An angle-dependent inverse-square term in three dimensions

(a) In polar coordinates in three dimensions, let K = −∇² − 2/r + V(θ)/r² with V = −2 cos θ − 6 cos³θ (ħ²/2m = 1). Decide whether K is bounded below, and if so enclose its lowest energy E₀.
(b) As in (a), with V = −4 cos θ − 6 cos³θ.
(c) As in (a), with V = −16 cos θ − 6 cos³θ.

Bounds are rounded outwards (lower ones down, upper ones up). Gaps and percentages come from the rounded numbers as printed.

(a) Let Λ be the lowest level of the angular operator H = L² + V. The radial problem has Λ/r², so by Hardy's inequality K is bounded below if Λ > −1/4, and not if Λ < −1/4. The ground state of H has no node, so work among functions of θ alone. The angular Laplacian is Δψ = ψ″ + ψ′ cot θ, with weight sin θ. With c = cos θ ∈ [−1, 1], V = −6c³ − 2c.

For real W(θ), integrating ‖ψ′ + Wψ‖² by parts gives H = A†A + U, with A = d/dθ + W and U = V + div W − W², where div W = W′ + W cot θ. As A†A ≥ 0, Λ ≥ inf U, and a number lies under U if the difference can be written with no negative term. With W = (bc + a) sin θ, U = b²c⁴ + (2ab − 6)c³ + (a² − b² + 3b)c² + (−2ab + 2a − 2)c − a² − b, and inf U is largest near a = 1.38 and b = 0.993. For W = (c + 11/8) sin θ,
  div W = 3c² + 11c/4 − 1 and W² = −c⁴ − 11c³/4 − 57c²/64 + 11c/4 + 121/64
  U = c⁴ − 13c³/4 + 249c²/64 − 2c − 185/64
  U + 49/15 = c⁴ − 13c³/4 + 249c²/64 − 2c + 361/960 = (c² − 13c/8 + 3/5)² + (1/20)(c − 1/2)² + 17/4800 ≥ 0
so Λ ≥ −49/15 > −3.27.

Take ψ = 1 + 3c + 2c², so that ψ′ = (−4c − 3) sin θ. Averaging over the normalized measure, ⟨cⁿ⁺²⟩/⟨cⁿ⟩ = (n + 1)/(n + 3) and odd moments vanish, so ⟨c²⟩ = 1/3, ⟨c⁴⟩ = 1/5 and ⟨c⁶⟩ = 1/7. Then
  norm = ⟨4c⁴ + 12c³ + 13c² + 6c + 1⟩ = 4/5 + 13/3 + 1 = 92/15
  kinetic = ⟨−16c⁴ − 24c³ + 7c² + 24c + 9⟩ = −16/5 + 7/3 + 9 = 122/15
  potential = ⟨−24c⁷ − 72c⁶ − 86c⁵ − 60c⁴ − 32c³ − 12c² − 2c⟩ = −72/7 − 12 − 4 = −184/7
and Λ ≤ (122/15 − 184/7)/(92/15) = −953/322 < −2.95.

So −3.27 ≤ Λ ≤ −2.95, a gap of 11% of Λ's distance from the Hardy limit (2.96). Numerically (uncertified) Λ ≈ −3.205. On the same scale the lower bound misses it by 2.2%, and the upper by 8.6%. As Λ < −1/4, K is unbounded below: shrinking a state sends its energy to −∞.

(b) With c = cos θ ∈ [−1, 1], V = −6c³ − 4c.

With W = a sin θ, U = −6c³ + a²c² + (2a − 4)c − a², and inf U is largest near a = 2.31. For W = (7/3) sin θ,
  div W = 14c/3 and W² = 49/9 − 49c²/9
  U = −6c³ + 49c²/9 + 2c/3 − 49/9
  U + 11/2 = −6c³ + 49c²/9 + 2c/3 + 1/18 = (c + 1/16)²(883/144 − 6c) + (1/16)(c − 11/18)² + 2741/331776 ≥ 0
so Λ ≥ −11/2 = −5.5.

Take ψ = 1 + 4c + 4c², so that ψ′ = (−8c − 4) sin θ. Averaging over the normalized measure, ⟨cⁿ⁺²⟩/⟨cⁿ⟩ = (n + 1)/(n + 3) and odd moments vanish, so ⟨c²⟩ = 1/3, ⟨c⁴⟩ = 1/5 and ⟨c⁶⟩ = 1/7. Then
  norm = ⟨16c⁴ + 32c³ + 24c² + 8c + 1⟩ = 16/5 + 8 + 1 = 61/5
  kinetic = ⟨−64c⁴ − 64c³ + 48c² + 64c + 16⟩ = −64/5 + 16 + 16 = 96/5
  potential = ⟨−96c⁷ − 192c⁶ − 208c⁵ − 176c⁴ − 102c³ − 32c² − 4c⟩ = −192/7 − 176/5 − 32/3 = −7696/105
and Λ ≤ (96/5 − 7696/105)/(61/5) = −5680/1281 < −4.43.

So −5.50 ≤ Λ ≤ −4.43, a gap of 24% of Λ's distance from the Hardy limit (4.51). Numerically (uncertified) Λ ≈ −4.759. On the same scale the lower bound misses it by 16%, and the upper by 7.3%. As Λ < −1/4, K is unbounded below: shrinking a state sends its energy to −∞.

(c) With c = cos θ ∈ [−1, 1], V = −6c³ − 16c.

With W = (bc² + a) sin θ, U = b²c⁶ + (2ab − b²)c⁴ + (4b − 6)c³ + (a² − 2ab)c² + (2a − 2b − 16)c − a², and inf U is largest near a = 3.52 and b = 0.0818. For W = (2c²/25 + 88/25) sin θ,
  div W = 8c³/25 + 172c/25 and W² = −4c⁶/625 − 348c⁴/625 − 7392c²/625 + 7744/625
  U = 4c⁶/625 + 348c⁴/625 − 142c³/25 + 7392c²/625 − 228c/25 − 7744/625
  U + 74/5 = (1 − c)[(c − 3/4)²[(1 − c)[(4/625)(c + 7/4)² + 733/1250] + 9111/2500] + (3/160 − 261c/40000)] ≥ 0
so Λ ≥ −74/5 = −14.8.

Take ψ = 1 + 7c + 7c², so that ψ′ = (−14c − 7) sin θ. Averaging over the normalized measure, ⟨cⁿ⁺²⟩/⟨cⁿ⟩ = (n + 1)/(n + 3) and odd moments vanish, so ⟨c²⟩ = 1/3, ⟨c⁴⟩ = 1/5 and ⟨c⁶⟩ = 1/7. Then
  norm = ⟨49c⁴ + 98c³ + 63c² + 14c + 1⟩ = 49/5 + 21 + 1 = 159/5
  kinetic = ⟨−196c⁴ − 196c³ + 147c² + 196c + 49⟩ = −196/5 + 49 + 49 = 294/5
  potential = ⟨−294c⁷ − 588c⁶ − 1162c⁵ − 1652c⁴ − 1014c³ − 224c² − 16c⟩ = −84 − 1652/5 − 224/3 = −7336/15
and Λ ≤ (294/5 − 7336/15)/(159/5) = −6454/477 < −13.53.

So −14.80 ≤ Λ ≤ −13.53, a gap of 8.8% of Λ's distance from the Hardy limit (14.5). Numerically (uncertified) Λ ≈ −14.777. On the same scale the lower bound misses it by 0.16%, and the upper by 8.6%. As Λ < −1/4, K is unbounded below: shrinking a state sends its energy to −∞.